Gap between bands 1 and 2 in the continuum model of graphene twisted by 1.1°, with a sublattice mass

Write wave vectors in the basis of two unit moiré reciprocal vectors, the second 60° anticlockwise of the first, so that G has integer entries and K = (1/3, 1/3). In one valley and in meV, layer 1 has 330 σ·p + 30 σz with p = k + G + K, and layer 2 has 330 σ·p − 15 σz with p = k + G − K. Tunnelling from 2 to 1 is T = Σ (60 + 120 σ·n) exp(iq·r), over q = (−1/3, −1/3), (2/3, −1/3), (−1/3, 2/3), where n is q's direction turned anticlockwise by 90°. Number the bands in order as …, −1, 1, …, continuing from the bare cones. Bound Δ = min E₂(k) − max E₁(k).

Bounds, including those on ‖W‖ and |k| below, are rounded outwards (lower ones down, upper ones up). Percentages and bounds on Δ come from the printed numbers.

T is 60 times one sum of three phases on its diagonal, and 120 times two others off it, and the three sums' squared sizes add up to 9. So W, which is all of H but the kinetic term, has ‖W‖ ≤ 3√(60² + 120²) + 30 ≤ 433.

H has no lowest level, so a truncated matrix A gives no bound by itself. In the window |E| < 140, and for |k| ≤ 0.578, an omitted wave keeps a margin d = 330(|G ± K| − 0.578) − 433 − 140. If every d is positive, the omitted block of H − E has an inverse between ±1/d, even while W is being switched on. So by the Schur complement, with N states kept, bands 1 and 2 lie between levels N/2 + 1 and N/2 + 2 of A − R and the same levels of A + R, where R = Σ W|p⟩⟨p|W/d over the omitted states. A bound counts only if it falls inside the window. Where a coarse search puts the edges:

states | least d | E₁ at Γ, in A | certified | E₂ at (1/12, −1/12), in A | certified
24 | 330(√(7/3) − 0.578) − 573 ≈ −260 | 12.55 | no bound | 62.93 | no bound
48 | 330(√(13/3) − 0.578) − 573 ≈ −77 | 12.33 | no bound | 61.42 | no bound
108 | 330(√(25/3) − 0.578) − 573 ≈ 189 | 12.170 | [12.149, 12.190] | 61.342 | [61.323, 61.359]

In A, E₁ is too high with 24 or 48 states, and E₂ is too high with 24 or 48 states. Threefold rotations leave 1/3 of the zone, a polygon with corners Γ = (0, 0), M′ = (1/2, −1/2), M = (0, 1/2), K′ = (2/3, −1/3) and K = (1/3, 1/3).

k | bare cones | E₁ | E₂
Γ | 191, 191 | [12.1, 12.2] | [62.5, 62.6]
M′ | 95, 95 | [5.3, 5.6] | [115.6, 116.0]
K | 0, 191 | [4.1, 4.5] | [117.6, 118.3]
K′ | 0, 191 | [4.6, 5.0] | [116.8, 117.5]

A is affine in k. On a triangle, the top Ritz value of A + R in the centre's states up to band 1 is convex, and so greatest at a corner. Six triangles give E₁ ≤ 36.0:

corners | top Ritz value there
Γ, M, (1/6, 1/6) | 36.0, 19.1, 9.0
Γ, (1/3, −1/6), K | 30.5, 23.4, 31.8
Γ, M′, (1/3, −1/6) | 36.0, 19.0, 9.0
(1/6, 1/6), M, K | 11.6, 11.6, 10.2
(1/3, −1/6), M′, K′ | 11.6, 11.5, 11.2
(1/3, −1/6), K′, K | 15.2, 19.1, 33.7

For E₂, add to A − R a large multiple of the projector on the centre's states up to band 1. By its rank, the least eigenvalue is still at most the level that bounds E₂. That is concave, and so least at a corner. Six triangles give E₂ ≥ 30.4:

corners | least eigenvalue there
Γ, M, (1/6, 1/6) | 32.9, 104.8, 81.0
Γ, (1/3, −1/6), K | 30.4, 62.6, 97.9
Γ, M′, (1/3, −1/6) | 33.0, 104.9, 80.8
(1/6, 1/6), M, K | 81.6, 108.0, 112.9
(1/3, −1/6), M′, K′ | 81.4, 108.0, 112.0
(1/3, −1/6), K′, K | 74.3, 101.8, 88.0

Conversely, E₁ ≥ 12.149 at Γ and E₂ ≤ 60.52 at about (0.068, 0.005), found by the bisection below, so Δ ≤ 48.371. The slack is the distance to that, as a share of its size. Now bisect the worst cell repeatedly, each half keeping its parent's bound if that is better.

triangles | max E₁ ≤ | min E₂ ≥ | Δ ≥ | slack | time
6 + 6 | 36.0 | 30.4 | −5.6 | 112% | 0.3 s
24 + 24 | 15.7 | 58.8 | 43.1 | 11% | 1.3 s
100 + 100 | 12.20 | 60.45 | 48.25 | 0.25% | 5.3 s

So 48.25 ≤ Δ ≤ 48.371 meV. Discarding the cells whose bounds rule them out puts the minimum within 0.072 of (0.068, 0.005), up to symmetry.